Ground-state bootstrap of a pair of quartic oscillators

On the whole of ℝ², with ħ = 1, H = ½(p_x² + p_y²) + V and
  V = 0.1(x⁴ + y⁴) + 0.25(x − y)⁴ + 0.25x².
Bound the ground energy E₀ on both sides.

Bounds, including derived ones, are rounded outwards (lower ones down, upper ones up). Widths, growth factors and percentages come from the printed numbers, and keep two significant digits.

Expanded, V = 0.35x⁴ − x³y + 1.5x²y² − xy³ + 0.35y⁴ + 0.25x². The ground state is invariant under (x, y) → (−x, −y). The partial derivatives of V are
  V_x = 1.4x³ − 3x²y + 3xy² − y³ + 0.5x
  V_y = −x³ + 3x²y − 3xy² + 1.4y³
Stationarity, ⟨[H, O]⟩ = 0, gives
  O = xp_x: ⟨p_x²⟩ = 1.4⟨x⁴⟩ − 3⟨x³y⟩ + 3⟨x²y²⟩ − ⟨xy³⟩ + 0.5⟨x²⟩
  O = yp_y: ⟨p_y²⟩ = −⟨x³y⟩ + 3⟨x²y²⟩ − 3⟨xy³⟩ + 1.4⟨y⁴⟩
  O = xp_y − yp_x: −⟨x⁴⟩ + 1.6⟨x³y⟩ − 1.6⟨xy³⟩ + ⟨y⁴⟩ − 0.5⟨xy⟩ = 0
So E₀ = ⟨ε⟩, with ε = 1.05x⁴ − 3x³y + 4.5x²y² − 3xy³ + 1.05y⁴ + 0.5x².

Every state has ⟨O†O⟩ ≥ 0, and the ground state also has ⟨O†[H, O]⟩ ≥ 0, as O cannot lower its energy. For O = ∂_x + W, with a polynomial W, these are ⟨P⟩ ≥ 0 and ⟨N⟩ ≥ 0, where
  P = xV_x + W² − W_x, N = ½V_xx − 2WV_x + 0.5|∇W|², and likewise in the other variables.

From below:
  O = ∂_x + 1.2x − 0.3y: P₁ = 1.4x⁴ − 3x³y + 3x²y² − xy³ + 1.94x² − 0.72xy + 0.09y² − 1.2
  O = ∂_y − 0.3x + y: P₂ = −x³y + 3x²y² − 3xy³ + 1.4y⁴ + 0.09x² − 0.6xy + y² − 1
  ε − 0.5P₁ − 0.5P₂ = 0.35x⁴ − x³y + 1.5x²y² − xy³ + 0.35y⁴ − 0.515x² + 0.66xy − 0.545y² + 1.1
This equals 0.85 + vᵀGv, where the positive pivots of G's Gaussian elimination show that it is a sum of squares:
  v = (y², xy, x², 1), G = [0.35, −0.5, 0.34, −0.2725; −0.5, 0.82, −0.5, 0.33; 0.34, −0.5, 0.35, −0.2575; −0.2725, 0.33, −0.2575, 0.25], pivots ≈ 0.35, 0.11, 0.018, 0.0046
Hence E₀ ≥ 0.85.

From above:
  O = ∂_x + 1.9x − 0.2y: N₃ = −5.32x⁴ + 11.96x³y − 12.6x²y² + 5xy³ − 0.4y⁴ + 0.2x² − 2.8xy + 1.5y² + 2.075
  O = ∂_y − 0.2x + 1.9y: N₄ = −0.4x⁴ + 5x³y − 12.6x²y² + 11.96xy³ − 5.32y⁴ + 1.5x² − 3xy + 2.1y² + 1.825
  −ε − 0.26N₃ − 0.26N₄ = 0.4372x⁴ − 1.4096x³y + 2.052x²y² − 1.4096xy³ + 0.4372y⁴ − 0.942x² + 1.508xy − 0.936y² − 1.014
This equals −1.54 + vᵀGv:
  v = (y², xy, x², 1), G = [0.4372, −0.7048, 0.43, −0.468; −0.7048, 1.192, −0.7048, 0.754; 0.43, −0.7048, 0.4372, −0.471; −0.468, 0.754, −0.471, 0.526], pivots ≈ 0.44, 0.056, 0.012, 0.015
Hence E₀ ≤ 1.54.

Give weight 1 to x and y and weight 2 to each momentum. Both conditions, for all O up to a total weight, and stationarity, for products of two such O, form a semidefinite program in the moments. Its least and greatest ⟨H⟩ bound E₀, and its duals are checked exactly. The width between the bounds is relative to the zero-point energy, E₀ − min V ≈ 1.09.

constraints | free moments | lower | upper | width | seconds
⟨V⟩ with position moments only | 8 | 0 | none | — | 0.02
weight 2, without ⟨O†[H, O]⟩ ≥ 0 | 7 | 0.885 | none | — | 0.02
weight 2 (8 operators) | 7 | 0.885 | 1.391 | 0.46 | 0.04
weight 3 (16 operators) | 15 | 1.0916 | 1.114 | 0.021 | 0.07
weight 4 (30 operators) | 24 | 1.0933088 | 1.09356 | 2.3×10⁻⁴ | 0.2
weight 5 (50 operators) | 39 | 1.09331601 | 1.09331631 | 2.8×10⁻⁷ | 0.7

Trial states give E₀ ≤ 1.221 (Hartree product) and E₀ ≤ 1.09331603 (44 oscillator states a variable). The bootstrap's upper bound passes the first at weight 3.

With constraints left out at weight 4, each bound's distance from the opposite end of the best interval, [1.09331601, 1.09331603], grows by the factor in brackets:

restriction | lower | upper
no product of two momenta | 1.093254 (×8.6) | 1.09361 (×1.2)
no O above weight 2 mixes variables | 1.077 (×2300) | 1.131 (×150)
⟨O†O⟩ only without momenta | 0.899 (×27000) | 1.110 (×68)
no O of weight 4 acts on x | 1.09272 (×82) | 1.108 (×60)
no O of weight 4 acts on y | 1.09243 (×120) | 1.107 (×56)

The same constraints bound other means. The further columns are uncertified.

mean of | certified at weight 4 | a loose optimum at weight 2, without ⟨O†[H, O]⟩ ≥ 0 | Hartree product state
x² | [0.40160, 0.40180] | 0.4549 | 0.30
y² | [0.45382, 0.45429] | 0.56 | 0.34
xy | [0.16188, 0.16222] | 0.16 | 0 within 10⁻⁴
x⁴ | [0.46195, 0.46237] | 0.4361 | 0.26
p_x² | [0.73633, 0.73648] | 0.61 | 0.83

The loose optimum has ⟨x⁴⟩/⟨x²⟩² = 2.11, while the true ratio is in [2.861, 2.867]. The variance of y is at least 0.453, so the dipole sum rule makes its polarizability at least 4 × 0.453² ≥ 0.820. A Gaussian with variances 0.3 and 0.33 gives E₀ ≤ 1.228, above the best upper bound by 12% of the zero-point energy.